SU(3) electrons at fillings 1/2, 4/5 and 11/10 of the n = 1 Landau level, near a stronger dielectric

Electrons with three degenerate flavours on the infinite plane are confined to the n = 1 Landau level, with ν particles per flux quantum. Lengths are in magnetic lengths ℓ, and energies in e²/ℓ. A half-space with 3 times the host's permittivity begins at distance 0.4, which gives each unit charge an image −0.5. The pair potential is v(r) = 1/r − 0.5/√(r² + 0.64), with transform v̂(k) = 2π(1 − 0.5 exp(−0.8k))/k. The level's form factor is F = 1 − (1/2)x, with x = k². We bound ε, the least interaction energy per particle less the uniform mean field, over all flavour states, in this projected model.

Bounds are rounded outwards: lower ones and their terms down, and upper ones (the trial states' energies) up. Gaps and percentages come from the printed numbers.

The guiding centres Rⱼ have a structure factor s = ⟨|Σⱼ exp(ik·Rⱼ)|²⟩/N ≥ 0, averaged over angles and without the mean density's peak. Write x = k² and [f] = ∫s f exp(−x/2) dx. A particle has on average aₘ = 2ν − 2(−1)ᵐ + [Lₘ] ≥ 0 partners of relative angular momentum m, with Laguerre's Lₘ(x). Swapping a pair's flavours gives −(−1)ᵐ, so the SU(3) generators' structure factor, also nonnegative, has moments [Lₘ]′ = 16/3 − (4/3)aₘ for even m and −16/3 + (2/3)aₘ for odd m. With U = (1 − (1/2)x)² v̂/(4π), ε = ε₀ + [U]/2, where ε₀ = −½∫U exp(−x/2) dx = −0.33765, rounded down. Since s ≥ 0, any W ≤ U has [W] ≤ [U], and any Y ≥ 0 has [Y] ≥ 0. A certificate is a W whose moment the constraints bound from below. Interval arithmetic proves each inequality for all x > 0.

ν = 1/2.
W = (109/1200)L₀ − (1/15000)L₁ + (1333/15000)L₂ + (277/30000)L₃ = 2833/15000 − (6161/30000)x + (3497/30000)x²/2 − (277/30000)x³/6 ≤ U
Y = 0.0002L₀ − 0.0001L₁ + 0.0001L₂ − 0.0001L₃ = 0.0001 + 0.0002x − 0.0002x²/2 + 0.0001x³/6 ≥ 0

x | 0.5 | 1 | 2.2 | 4 | 7 | 10.1 | 15
U | 0.2848 | 0.0969 | 0.0029 | 0.2248 | 1.110 | 2.479 | 5.331
W | 0.1006 | 0.0402 | 0.0028 | 0.2014 | 1.079 | 2.475 | 5.028
Y | 0.0002 | 0.0002 | 0.0002 | 0.0004 | 0.0023 | 0.0091 | 0.0369

So [W] − [Y]′ = 0.3384 − (2833/7500)ν + 0.0911a₀ + 0.089a₂ + 0.0093a₃, and ε ≥ −0.33765 + 0.07476 = −0.26289.

ν = 4/5.
W = 0.0772L₀ + 0.076L₂ + 0.0043L₃ = 0.1575 − 0.1649x + 0.0889x²/2 − 0.0043x³/6 ≤ U

x | 0.5 | 1 | 2.1 | 4 | 7 | 10 | 18.5
U | 0.2848 | 0.0969 | 0.0007 | 0.2248 | 1.110 | 2.429 | 7.785
W | 0.0861 | 0.0363 | 0.0006 | 0.1632 | 0.9354 | 2.237 | 7.782

So [W] = 0.2978 − 0.315ν + 0.0772a₀ + 0.076a₂ + 0.0043a₃, and ε ≥ −0.33765 + 0.02290 = −0.31475.

ν = 11/10. No short certificate was found that gains much.

Upper bounds come from Hartree–Fock states with full flavours and one partly filled. Uniform occupation f of a flavour gives its particles fε₀.

State | ν = 1/2 | ν = 4/5 | ν = 11/10
uniform occupation | −0.1688 | −0.2701 | −0.3100
stripes | −0.2332 (period 5) | −0.2923 (period 5.3) | −0.3171 (period 6.7)
triangular Wigner crystal | −0.2287 | −0.2975 (of holes) | −0.3189
triangular crystal of 2-particle bubbles | −0.2355 | −0.2892 (of holes) | −0.3133
triangular crystal of 3-particle bubbles | −0.2319 | – | –

Optimized lower bounds follow, first from the pair constraints up to a given m, and last with one group of them left out.

Constraints | ν = 1/2 | ν = 4/5 | ν = 11/10 | Time
s ≥ 0 alone | −0.3377 | −0.3377 | −0.3377 | –
m ≤ 1 | −0.3377 | −0.3377 | −0.3377 | 0.06 s
m ≤ 3 | −0.2615 | −0.3148 | −0.3377 | 0.07 s
m ≤ 5 | −0.2615 | −0.3126 | −0.3377 | 0.07 s
m ≤ 7 | −0.2615 | −0.3126 | −0.3377 | 0.1 s
m ≤ 11 | −0.2615 | −0.3124 | −0.3377 | 0.1 s
m ≤ 15 | −0.2613 | −0.3124 | −0.3377 | 0.2 s
m ≤ 19 | −0.2613 | −0.3124 | −0.3377 | 0.3 s
m ≤ 18 without aₘ ≥ 0 | −0.3377 | −0.3377 | −0.3377 | –
m ≤ 19 without the flavour channel | −0.2613 | −0.3124 | −0.3377 | –

With gaps relative to the best trial energy:
At ν = 1/2, −0.2613 ≤ ε ≤ −0.2355 (11%); at maximal polarization, the pair constraints of the one partly filled flavour give ε ≥ −0.2606.
At ν = 4/5, −0.3124 ≤ ε ≤ −0.2975 (5.0%); at maximal polarization, the pair constraints of the one partly filled flavour give ε ≥ −0.3004.
At ν = 11/10, −0.3377 ≤ ε ≤ −0.3189 (5.9%); at maximal polarization, the pair constraints of the one partly filled flavour give ε ≥ −0.3193.

The first amplitudes at the relaxations' optima are uncertified, and 0 means under 0.0005. They're left out for ν = 11/10.

m | 0 | 1 | 2 | 3 | 4 | 5 | 6 | 7
pseudopotential Vₘ | 0.381 | 0.229 | 0.282 | 0.171 | 0.138 | 0.120 | 0.107 | 0.0984
ν = 1/2: aₘ with pair constraints | 0 | 1.31 | 0 | 0 | 0.60 | 5.46 | 0 | 0.69
in the best trial state | 0 | 1.46 | 0 | 1.64 | 0 | 2.28 | 0 | 2.47
ν = 4/5: aₘ with pair constraints | 0 | 3.07 | 0 | 0.94 | 4.30 | 0 | 0 | 4.84
in the best trial state | 0 | 3.00 | 0 | 3.04 | 0 | 3.18 | 0 | 3.35